Onsager's lower bound for W⁶²⁺

W⁶²⁺ (magnesium-like tungsten) has 12 electrons and a fixed nucleus, with H = Σᵢ(−½∇ᵢ² − 74/rᵢ) + W (continuum, nonrelativistic, atomic units), where W sums 1/rᵢⱼ over 66 pairs. Bound its lowest energy E by replacing W with a one-electron potential.

Bounds are rounded outwards (lower ones down, upper ones up). Gaps and percentages come from the printed numbers.

The Hartree–Fock determinant [Ne] 3s² ¹S gives E ≤ −10799. Its repulsion, 739, is a spherical Hartree energy of 871 less X = 132 for exchange and self-interaction. Dropping W leaves hydrogenic shells with 2, 8 and 2 electrons, so E ≥ −74²(2/2 + 8/8 + 2/18) ≥ −11561.

Smear each electron into a unit cloud ∝ exp(−|x − xᵢ|²/s²). By Newton's theorem two clouds repel by at most 1/rᵢⱼ, and the 12 clouds minus any screening charge σ have positive Coulomb energy, a square that we drop. If σ is a sum of Gaussians with charges q and radii a,

W ≥ Σᵢu(rᵢ) − D,  u(r) = Σq erf(r/√(a² + s²))/r − 1/(√(2π)s),  D = ΣΣqq′/√(π(a² + a′²)).

The electrons are now independent, so E is at least the sum of the 12 lowest levels of −½∇² − 74/r + u, less D. One Gaussian, with q = 11.1, a = 0.066 and s = 0.03, makes u = 11.1 erf(r/√0.005256)/r − 1/(0.03√(2π)) and D = 11.1²/(0.066√(2π)) ≤ 744.76. Sturm counts bound the levels from below, per electron: 1s² −2584.14, 2s² −576.74, 2p⁶ −565.59, 3s² −251.02, so E ≥ −10217.34 − 744.76 ≥ −10963.

Mean radii run from 0.020 to 0.20, so let each electron take, at each r, the allowed s that makes u largest. Each row refits the parameters (the first four rows start from the later ones), and its gap is measured from −10799.

Gaussians in σ | total charge | allowed widths | E ≥ | gap | gap/X | seconds
1 | 11.1 | 0.03 | −10963 | 164 | 1.24 | 0.5
3 | 12 | 0.029 | −10956 | 157 | 1.19 | 0.3
3 | 11.9 | 0.022, 0.047 | −10932 | 133 | 1.01 | 0.4
3 | 12 | 0.018, 0.032, 0.068 | −10923 | 124 | 0.939 | 0.5
1 | 10.5 | all | −10931 | 132 | 1.00 | 0.3
2 | 11.5 | all | −10915 | 116 | 0.879 | 0.4
3 | 11.9 | all | −10914 | 115 | 0.871 | 0.8

Of the first row's gap, more Gaussians alone remove 4.3%, free widths alone 20%, and both 30%.

With the single width 0.029, (q, a) = (1.4, 0.031), (7.4, 0.064), (3.2, 0.15) gives D ≤ 755.04 and, per electron, the lower bounds 1s² −2579.47, 2s² −576.62, 2p⁶ −565.25, 3s² −248.60, so E ≥ −10200.88 − 755.04 ≥ −10956.

The last row's (q, a) = (1.7, 0.02), (6.7, 0.061), (3.5, 0.16) gives D ≤ 778.15 (the unrounded sum of self-energies near 57.6, 294, 30.5 and cross terms near 200, 41.6, 155). At a few radii, with one term for each Gaussian and the smeared electron's self-energy last, adding the terms as rounded:

r | best s | u(r) | screened charge 74 − ru
0.01 | 0.014 | 74 + 120 + 25 − 28 = 191 | 72.1
0.02 | 0.017 | 61 + 116 + 24 − 23 = 178 | 70.4
0.05 | 0.027 | 32.8 + 95.3 + 23.6 − 14.8 = 136.9 | 67.2
0.1 | 0.047 | 16.9 + 62.6 + 21.1 − 8.5 = 92.1 | 64.8
0.2 | 0.096 | 8.5 + 33.1 + 15.2 − 4.2 = 52.6 | 63.5
0.5 | 0.26 | 3.38 + 13.29 + 6.86 − 1.53 = 22.00 | 63.0

Its lowest levels, beside those of the bare nucleus:

subshell | electrons | −74²/2n² | level ≥ | running sum
1s | 2 | −2738 | −2561.62 | −5123.24
2s | 2 | −685 | −574.77 | −6272.78
2p | 6 | −685 | −563.21 | −9652.04
3s | 2 | −304 | −241.62 | −10135.28

So E ≥ −10135.28 − 778.15 ≥ −10914, and the gap of 115 is 1.1% of the upper bound's size and 16% of the repulsion. Deleting each Gaussian in turn, without refitting, costs 52, 293 and 32.

Evaluating each step in the determinant splits the gap (uncertified):

source | first row | last row
smearing | 82.2 | 53.6
square: clouds about their mean | 73.0 | 59.3
square: that mean minus σ | 6.2 | 0.1
the rest: orbital relaxation, mesh and rounding | 2.6 | 2.0

The hole energy, u minus the potential of σ, stands in for exchange. Per electron:

orbital | ⟨r⟩ | s there | exchange | hole energy | ratio
1s | 0.020 | 0.017 | −25.5 | −38.3 | 1.5
2s | 0.085 | 0.040 | −9.46 | −16.4 | 1.7
2p | 0.072 | 0.035 | −9.25 | −18.8 | 2.0
3s | 0.20 | 0.096 | −2.99 | −7.26 | 2.4

Summed over the determinant's electrons, hole energies overshoot exchange by 26, 71 and 8.5 in shells n = 1, 2 and 3. The gap is 48% of the 3s orbital's binding energy, 238.